A quantum dot of ten unit cubes in two layers

Layer 1:
A B ·
C D ·
E F ·

Layer 2:
· · ·
G H I
J · ·

Layers are stacked along z, with x to the right and y up the page. Bound the lowest eigenvalue λ of the continuum −∇² in the union of A to J, with ψ = 0 on its surface. Is the seven-point finite-difference eigenvalue a bound here?

Bounds are rounded outwards (lower ones down, upper ones up). Gaps come from the printed bounds.

Enlarging the dot lowers λ, so the enclosing 3×3×2 box gives λ ≥ π²(1/9 + 1/9 + 1/4) ≥ 4.660. The ball of the same volume 10, with a radius just under 1.3366, lies lower too (Faber–Krahn), so λ ≥ π²/1.3366² ≥ 5.524. Along a wall-to-wall chord of length ℓ, the kinetic energy is at least π²/ℓ² per unit probability. Summed over the axis-parallel chords through a point, 1/ℓ² is 1/9 + 1/4 + 1/4 = 11/18 in C, D, E and G; 1/9 + 1/4 + 1 = 49/36 in A, B, F and H; 1/4 + 1/4 + 1 = 3/2 in J; 1/9 + 1 + 1 = 19/9 in I. So λ ≥ 11π²/18 ≥ 6.031.

A plane section, which costs at least its own lowest level (certified separately), can replace two of the chords. Each cube then pays for its section and for the chord normal to it.

normal | sections and their lower bounds | a cheapest cube | λ ≥
x | ACEGJ 4.69; BDFH 8.10; I 19.73 | G: 4.69 + π²/9 | 5.78
y | CDGHI 4.69; EFJ 9.58; AB 12.33 | C: 4.69 + π²/9 | 5.78
z | ABCDEF 3.56; GHIJ 9.35 | C: 3.56 + π²/4 | 6.02

The inscribed 2×3×1 box ABCDEF gives λ ≤ 49π²/36 ≤ 13.44. A better trial state mixes the normalized ground states of four boxes, each extended by zero: u₁ on ABCDEF (2×3×1, level 13.44), u₂ on CDGH (2×1×2, level 14.81), u₃ on CEGJ (1×2×2, level 14.81) and u₄ on GHI (3×1×1, level 20.84). Where they overlap, (∫uᵢuⱼ, ∫∇uᵢ·∇uⱼ) is (0.429, 2.60) for u₁u₂; (0.291, 1.77) for u₁u₃; (0.360, 2.67) for u₂u₃; (0.487, 6.53) for u₂u₄; (0.130, 0.778) for u₃u₄. These are rounded to the safe side, and ψ = 10u₁ + 8u₂ + 6u₃ − u₄ has ∫ψ² ≥ 329.768 and ∫|∇ψ|² ≤ 3616.744, so λ ≤ 10.97.

Hersch's method gives each shared face its own number p, and adds p∫ψ² over that face to the energy on one side and −p∫ψ² on the other, which changes nothing in total. Each cube then separates into intervals with these Robin coefficients at their ends (∞ at walls), and λ is at least the lowest cube's level. The table gives each interval's two coefficients and its ground state, with rounded constants and coordinates measured within the cube, and adds up the exact levels, each rounded down.

cube | x ends: ground state | y | z | level ≥
A | (∞, 0.1): sin(1.63x) | (−2, ∞): sinh(1.92(1−y)) | (∞, ∞): sin(πz) | 2.66 − 3.67 + 9.86 = 8.85
B | (−0.1, ∞): sin(1.50(1−x)) | (−1.9, ∞): sinh(1.80(1−y)) | (∞, ∞): sin(πz) | 2.26 − 3.24 + 9.86 = 8.88
C | (∞, 0.3): sin(1.74x) | (0.7, 2): cos(1.41y − 0.46) | (∞, 0.8): sin(1.96z) | 3.03 + 2.00 + 3.83 = 8.86
D | (−0.3, ∞): sin(1.35(1−x)) | (1.4, 1.9): cos(1.59y − 0.72) | (∞, 1.3): sin(2.12z) | 1.82 + 2.53 + 4.49 = 8.84
E | (∞, 0.9): sin(1.99x) | (∞, −0.7): sin(0.921y) | (∞, 1): sin(2.03z) | 3.97 + 0.84 + 4.11 = 8.92
F | (−0.9, ∞): sin(0.542(1−x)) | (∞, −1.4): sinh(1.14y) | (∞, ∞): sin(πz) | 0.29 − 1.31 + 9.86 = 8.84
G | (∞, 0.8): sin(1.96x) | (1.3, ∞): sin(2.12(1−y)) | (−0.8, ∞): sin(0.759(1−z)) | 3.83 + 4.49 + 0.57 = 8.89
H | (−0.8, 3.3): sinh(0.277(1−x) + 0.084) | (∞, ∞): sin(πy) | (−1.3, ∞): sinh(0.978(1−z)) | −0.08 + 9.86 − 0.96 = 8.82
I | (−3.3, ∞): sinh(3.29(1−x)) | (∞, ∞): sin(πy) | (∞, ∞): sin(πz) | −10.83 + 9.86 + 9.86 = 8.89
J | (∞, ∞): sin(πx) | (∞, −1.3): sinh(0.978y) | (−1, ∞): (1−z) | 9.86 − 0.96 = 8.90

Hence λ ≥ 8.82, set by H, which beats the planes' 6.02. Subdividing tightens this. Each row below uses the optimal p on its grid for the lower bound, and Rayleigh–Ritz with piecewise triquadratic functions for the upper one. Graded parts grow as 1:3:5 from both ends.

parts per side | numbers p | functions | lower | upper | gap/upper | time
1 | 13 | 27 | 8.88 | 10.01 | 11% | 10 ms
2 equal | 172 | 399 | 9.07 | 9.80 | 7.4% | 30 ms
4 equal | 1648 | 4095 | 9.35 | 9.72 | 3.8% | 0.3 s
4 graded | 1648 | 4095 | 9.45 | 9.69 | 2.5% | 0.4 s
6 graded | 5868 | 14927 | 9.54 | 9.68 | 1.4% | 2.9 s

On a box, the seven-point Laplacian always underestimates λ. On this region it gives, in floating point:

spacing | inner points | eigenvalue | verdict
1/2 | 27 | 9.82 | too high
1/3 | 140 | 9.95 | too high
1/4 | 399 | 9.92 | too high
1/6 | 1595 | 9.85 | too high
1/8 | 4095 | 9.80 | too high

So it is not a lower bound here.